The order of the levels of a Coulomb potential with core polarization

In the continuum in three dimensions, H = −½∇² + V(r) in atomic units, with V(r) = −1/r − 10/(r² + 1)². A level's label starts with its number of radial nodes plus ℓ + 1. In what order do the lowest levels come, and how short a proof does each step have?

Bounds are rounded outwards (lower ones down, upper ones up), and each staircase's heights away from the curve that it bounds, sometimes with an extra margin. Gaps between levels come from the printed numbers.

At a fixed energy ε, w = √r times the radial function obeys w″ = Qw in the variable ln r, with Q = (ℓ + ½)² + 2r²(V − ε). By Sturm's theorem its zeros count the sector's levels below ε, and raising Q can only remove zeros. So a staircase above Q can prove that one level is below ε, and a staircase below Q that the next is above. The table lists consecutive levels from a validated integration, with the running number of states, not counting spin. It then gives the gap to the next level, between the middles of their intervals and relative to the lower one's binding energy, a separating ε, and the fewest steps found for the two staircases, with at most 60 each and round radii.

level | E between | states | gap | ε | steps
1s | −5.390 and −5.389 | 1 | 73% | −2.6 | 5 + 3
2p | −1.465 and −1.464 | 4 | 50% | −1.1 | 13 + 15
2s | −0.7260 and −0.7259 | 5 | 80% | −0.3 | 9 + 6
3p | −0.1451 and −0.1450 | 8 | 8.5% | – | none found
3s | −0.1327 and −0.1326 | 9 | 49% | −0.09 | 10 + 4
3d | −0.06825 and −0.06824 | 14 | 15% | −0.063 | 16 + 26
4p | −0.05815 and −0.05814 | 17 | 2.9% | – | none found
4s | −0.05645 and −0.05644 | 18 | 34% | −0.043 | 13 + 10
4d | −0.03735 and −0.03734 | 23 | – | – | –

Two of these pairs of staircases are written out below. On a step of height ±k², let a be k times its length in ln r. Then y = w′/w becomes k(y + k tanh a)/(k + y tanh a) for +k², and k(y − k tan a)/(k + y tan a) for −k². A finite first step starts w at y = k, and the last step adds a zero if it's entered with y < −k. A wall is an infinitely high step, which starts w at zero or ends the count. Each row gives the radius where a step ends, its height (proved in interval arithmetic), a, the new y and the zeros so far. The proof itself uses unrounded a and y.

For 2p < −1.1, Q = 2.25 − 2r + 2.2r² − 20r²/(1 + r²)², and a staircase above Q must give at least one zero:
r | height | a | y | zeros
0.225 | 2.26 | – | 1.503 | 0
0.33 | 1 | 0.3830 | 1.206 | 0
0.41 | 0.06 | 0.05317 | 0.9664 | 0
0.49 | −0.66 | 0.1448 | 0.7226 | 0
0.57 | −1.32 | 0.1738 | 0.4692 | 0
0.68 | −1.87 | 0.2413 | 0.1223 | 0
1.05 | −2.41 | 0.6745 | −1.053 | 0
1.25 | −1.57 | 0.2185 | −1.636 | 0
1.45 | −0.39 | 0.09269 | −2.239 | 0
1.75 | 1.78 | 0.2509 | −3.253 | 0
2.2 | 5.66 | 0.5444 | −6.448 | 0
3.7 | 23.7 | 2.531 | 5.331 | 1
∞ | wall | – | – | 1

For 2s > −1.1, Q = 0.25 − 2r + 2.2r² − 20r²/(1 + r²)², and a staircase below Q must give at most one zero:
r | height | a | y | zeros
0.034 | 0.16 | – | 0.4000 | 0
0.073 | 0.01 | 0.07641 | 0.3123 | 0
0.11 | −0.18 | 0.1740 | 0.2105 | 0
0.145 | −0.4 | 0.1747 | 0.09342 | 0
0.185 | −0.69 | 0.2024 | −0.07528 | 0
0.23 | −1.05 | 0.2231 | −0.3130 | 0
0.28 | −1.49 | 0.2401 | −0.6528 | 0
0.35 | −2.13 | 0.3257 | −1.350 | 0
0.45 | −3.01 | 0.4360 | −3.384 | 0
1.2 | −4.74 | 2.135 | 0.01530 | 1
1.45 | −3.82 | 0.3699 | −0.7402 | 1
1.75 | −2.4 | 0.2913 | −1.406 | 1
2.1 | −0.23 | 0.08744 | −1.949 | 1
2.8 | 2.73 | 0.4753 | −2.549 | 1
∞ | 9.89 | – | k ≈ 3.145 | 1

For 4s < −0.043, Q = 0.25 − 2r + 0.086r² − 20r²/(1 + r²)², and a staircase above Q must give at least four zeros:
r | height | a | y | zeros
0.11 | 0.3 | – | 0.5477 | 0
0.18 | −0.2 | 0.2202 | 0.3513 | 0
0.245 | −0.7 | 0.2579 | 0.1175 | 0
0.32 | −1.3 | 0.3045 | −0.2332 | 0
0.42 | −2 | 0.3846 | −0.8632 | 0
0.94 | −3.1 | 1.418 | 5.622 | 1
4.4 | −6.5 | 3.935 | 0.9351 | 2
6.9 | −7.8 | 1.257 | −3.772 | 2
16 | −9.8 | 2.633 | −1.212 | 3
19 | −6.7 | 0.4448 | −3.149 | 3
23 | −0.2 | 0.08544 | −8.031 | 3
34 | 31.7 | 2.201 | 6.475 | 4
∞ | wall | – | – | 4

For 4d > −0.043, Q = 6.25 − 2r + 0.086r² − 20r²/(1 + r²)², and a staircase below Q must give at most one zero:
r | height | a | y | zeros
0.52 | 1.88 | – | 1.371 | 0
0.76 | 0.13 | 0.1368 | 0.9361 | 0
3.1 | −0.88 | 1.319 | −0.5553 | 0
4.1 | −1.57 | 0.3503 | −1.209 | 0
5.5 | −2.77 | 0.4889 | −3.413 | 0
16 | −5.53 | 2.511 | −0.8240 | 1
18.5 | −3.82 | 0.2838 | −1.589 | 1
21.5 | −1.38 | 0.1765 | −2.371 | 1
26.5 | 2.96 | 0.3597 | −3.389 | 1
∞ | 13.61 | – | k ≈ 3.689 | 1